Order of two Bloch levels at M in a hexagonal lattice with space group P6₃22

A particle in the infinite continuum has H = −∇² + V, with

V = 0.1 C₁ + 0.1 C₂ + 0.1 C₃ + 0.1 C₄
C₁ = cos x + cos y + cos(x − y)
C₂ = cos 2z
C₃ = [sin x − sin y − sin(x − y)] sin z
C₄ = [sin(2x − y) − sin(x − 2y) − sin(x + y)] cos z

The coordinates are the phases bᵢ·r of the cell's reciprocal basis, so ∇² = ∂x² + ∂x∂y + ∂y² + 0.25∂z², with energies in units of ħ²b₁²/2m. Reciprocal vectors G = (h, j, l) have integer entries, and |G|² = h² + hj + j² + 0.25l².

At Bloch vector k = (1/2, 0, 0), sector A is even under (x, y, z) → (−x, −x + y, −z) and (−x, −y, z + π). Sector B is odd under (−x, −x + y, −z) and (−x, −y, z + π). Bound their lowest levels, E_A and E_B, and Δ = E_B − E_A.

Bounds are rounded outwards (lower ones down, upper ones up), and each term in a sum's upper bound is rounded up. Percentages and bounds on Δ come from the printed numbers.

Term by term V ≥ −(0.1×3 + 0.1×1 + 0.1×3 + 0.1×3) = −1, and subdividing the cell proves V ≥ v = −0.51.

Sector A has symmetrized waves of kinetic energy 0.25, 0.5, 0.75, …, of which eleven are needed.

function | kinetic energy t | mean square
f₁ = cos(x/2) | 0.25 | 1/2
f₂ = sin(x/2) sin z | 0.5 | 1/4
f₃ = cos(x/2 − y) | 0.75 | 1/2
f₄ = cos(x/2) cos 2z | 1.25 | 1/4
f₅ = cos(3x/2 − y) + cos(x/2 + y) | 1.75 | 1
f₆ = sin(3x/2 − y) sin z + sin(x/2 + y) sin z | 2 | 1/2
f₇ = sin(3x/2 − y) cos z − sin(x/2 + y) cos z | 2 | 1/2
f₈ = cos(3x/2) | 2.25 | 1/2
f₉ = sin(3x/2) sin z | 2.5 | 1/4
f₁₀ = sin(3x/2 − 2y) cos z + sin(x/2 − 2y) cos z | 3.5 | 1/2
f₁₁ = sin(5x/2 − y) cos z − sin(3x/2 + y) cos z | 5 | 1/2

C₁f₁ = (1/2) f₁ + f₃ + (1/2) f₅ + (1/2) f₈
C₂f₁ = f₄
C₃f₁ = (1/2) f₂ − (1/2) f₆ + (1/2) f₉
C₄f₁ = (1/2) f₇ − (1/2) f₁₀ + (1/2) f₁₁
Vf₁ = 0.05 f₁ + 0.05 f₂ + 0.1 f₃ + 0.1 f₄ + 0.05 f₅ − 0.05 f₆ + 0.05 f₇ + 0.05 f₈ + 0.05 f₉ − 0.05 f₁₀ + 0.05 f₁₁

So f₁ has energy θ = 0.25 + 0.05 = 0.3, and squared couplings (after normalization) w₂ = 0.05²/2 = 0.00125, w₃ = 0.1² = 0.01, w₄ = 0.1²/2 = 0.005, w₅ = 0.05²×2 = 0.005, w₆ = 0.05² = 0.0025, w₇ = 0.05² = 0.0025, w₈ = 0.05² = 0.0025, w₉ = 0.05²/2 = 0.00125, w₁₀ = 0.05² = 0.0025 and w₁₁ = 0.05² = 0.0025. W = V − v is nonnegative with mean 0.56 in f₁, so Cauchy–Schwarz gives W ≥ |Wf₁⟩⟨Wf₁|/⟨f₁, Wf₁⟩ (Aronszajn). This rank-one term lifts the lowest level of −∇² + v from −0.26 to at least E, for any E between that and the next level, −0.01, at which Σ w/(t + v − E) ≤ 0.56²/(E + 0.26) − 0.56. At E = −0.02 the left side is 0.00125/0.01 + 0.01/0.26 + 0.005/0.76 + 0.005/1.26 + 0.005/1.51 + 0.0025/1.76 + 0.00125/2.01 + 0.0025/3.01 + 0.0025/4.51 ≤ 0.125 + 0.039 + 0.007 + 0.004 + 0.004 + 0.002 + 0.001 + 0.001 + 0.001 = 0.184 and the right is at least 0.746, so E_A ≥ −0.02. V averages 0 in f₃, so f₁ + u f₃ has energy (0.3 + 0.2 u + 0.75 u²)/(1 + u²), and u = −0.21 gives E_A ≤ 0.28.

Sector B starts at t = 0.25, 0.5, 1, …, of which eleven are needed.

function | t | mean square
g₁ = sin(x/2) | 0.25 | 1/2
g₂ = cos(x/2) sin z | 0.5 | 1/4
g₃ = cos(x/2 − y) sin z | 1 | 1/4
g₄ = sin(x/2) cos 2z | 1.25 | 1/4
g₅ = sin(3x/2 − y) + sin(x/2 + y) | 1.75 | 1
g₆ = cos(3x/2 − y) cos z − cos(x/2 + y) cos z | 2 | 1/2
g₇ = cos(3x/2 − y) sin z + cos(x/2 + y) sin z | 2 | 1/2
g₈ = sin(3x/2) | 2.25 | 1/2
g₉ = cos(3x/2) sin z | 2.5 | 1/4
g₁₀ = cos(3x/2 − 2y) cos z − cos(x/2 − 2y) cos z | 3.5 | 1/2
g₁₁ = cos(5x/2 − y) cos z − cos(3x/2 + y) cos z | 5 | 1/2

C₁g₁ = −(1/2) g₁ + (1/2) g₅ + (1/2) g₈
C₂g₁ = g₄
C₃g₁ = (1/2) g₂ − g₃ + (1/2) g₇ − (1/2) g₉
C₄g₁ = (1/2) g₆ + (1/2) g₁₀ − (1/2) g₁₁
Vg₁ = −0.05 g₁ + 0.05 g₂ − 0.1 g₃ + 0.1 g₄ + 0.05 g₅ + 0.05 g₆ + 0.05 g₇ + 0.05 g₈ − 0.05 g₉ + 0.05 g₁₀ − 0.05 g₁₁

Here θ = 0.25 − 0.05 = 0.2, and w₂ = 0.05²/2 = 0.00125, w₃ = 0.1²/2 = 0.005, w₄ = 0.1²/2 = 0.005, w₅ = 0.05²×2 = 0.005, w₆ = 0.05² = 0.0025, w₇ = 0.05² = 0.0025, w₈ = 0.05² = 0.0025, w₉ = 0.05²/2 = 0.00125, w₁₀ = 0.05² = 0.0025 and w₁₁ = 0.05² = 0.0025. Now W has mean 0.46, and E = −0.02 lies between −0.26 and −0.01. The sum is 0.00125/0.01 + 0.005/0.51 + 0.005/0.76 + 0.005/1.26 + 0.005/1.51 + 0.0025/1.76 + 0.00125/2.01 + 0.0025/3.01 + 0.0025/4.51 ≤ 0.125 + 0.010 + 0.007 + 0.004 + 0.004 + 0.002 + 0.001 + 0.001 + 0.001 = 0.155, against 0.46²/0.24 − 0.46 ≥ 0.421, so E_B ≥ −0.02. V averages −0.05 in g₃, so g₁ + u g₃ has energy (0.2 − 0.1 u + 0.475 u²)/(1 + 0.5 u²), and u = 0.13 gives E_B ≤ 0.20.

So far −0.3 ≤ Δ ≤ 0.22, which leaves the order open. Now let P project on a sector's n functions of least kinetic energy, listed above or not. Ritz's upper bound ignores the rest. Schur's lower bound keeps the couplings to them, but lowers V to −0.51 among them. Aronszajn's lowers W = V + 0.51 ≥ 0 to WP(PWP)⁻¹PW, and also bounds the second level, which Temple's inequality needs.

sector | n | Ritz (upper) | Schur | Aronszajn | Temple | (upper − best lower)/splitting | time
A | 1 | 0.30 | −0.02 | −0.02 | no bound | 433% | 4 ms
A | 3 | 0.261 | 0.236 | 0.237 | 0.063 | 32% | 5 ms
A | 7 | 0.254 | 0.242 | 0.242 | 0.124 | 16% | 5 ms
A | 17 | 0.2459 | 0.2445 | 0.2445 | 0.2153 | 1.9% | 6 ms
A | 38 | 0.244723 | 0.244704 | 0.244704 | 0.243938 | 0.026% | 12 ms
A | 84 | 0.24470564 | 0.24470543 | 0.24470543 | 0.24469072 | 0.00028% | 27 ms
B | 1 | 0.20 | −0.02 | −0.02 | no bound | 297% | 4 ms
B | 3 | 0.187 | 0.162 | 0.164 | 0.094 | 31% | 5 ms
B | 8 | 0.1740 | 0.1700 | 0.1701 | 0.1437 | 5.3% | 5 ms
B | 18 | 0.17127 | 0.17068 | 0.17068 | 0.16306 | 0.80% | 7 ms
B | 41 | 0.1707570 | 0.1707504 | 0.1707504 | 0.1706036 | 0.0089% | 11 ms
B | 92 | 0.17075098 | 0.17075087 | 0.17075087 | 0.17074698 | 0.00015% | 32 ms

Hence −0.07395477 ≤ Δ ≤ −0.07395445, and B is lower. Among all the levels at this k (uncertified), E_A is band 2 and E_B is band 1.

First-order perturbation theory gives Δ = −0.1. Second order gives 0.3 − 0.00125/0.25 − 0.01/0.5 − 0.005/1 − 0.005/1.5 − 0.005/1.75 − 0.0025/2 − 0.00125/2.25 − 0.0025/3.25 − 0.0025/4.75 ≈ 0.2607 for A, which is provably too high, by about 22% of |Δ|. For B it gives 0.2 − 0.00125/0.25 − 0.005/0.75 − 0.005/1 − 0.005/1.5 − 0.005/1.75 − 0.0025/2 − 0.00125/2.25 − 0.0025/3.25 − 0.0025/4.75 ≈ 0.1740, which is provably too high, by about 4.4% of |Δ|.

Against E_B ≈ 0.170751, at n = 8 the Ritz value, 0.173974, is 0.003223 too high and the Schur bound, 0.170028, is 0.000723 too low. The omitted part of the state has mean kinetic energy 2.8 and mean potential −0.05 (uncertified), where the bound assumes −0.51. Giving every omitted function the least of their kinetic energies, 2.25, makes the Schur bound 0.168177, which multiplies its error by 3.6. Using the floor −1 instead makes the Schur bound 0.168747, which multiplies its error by 2.8.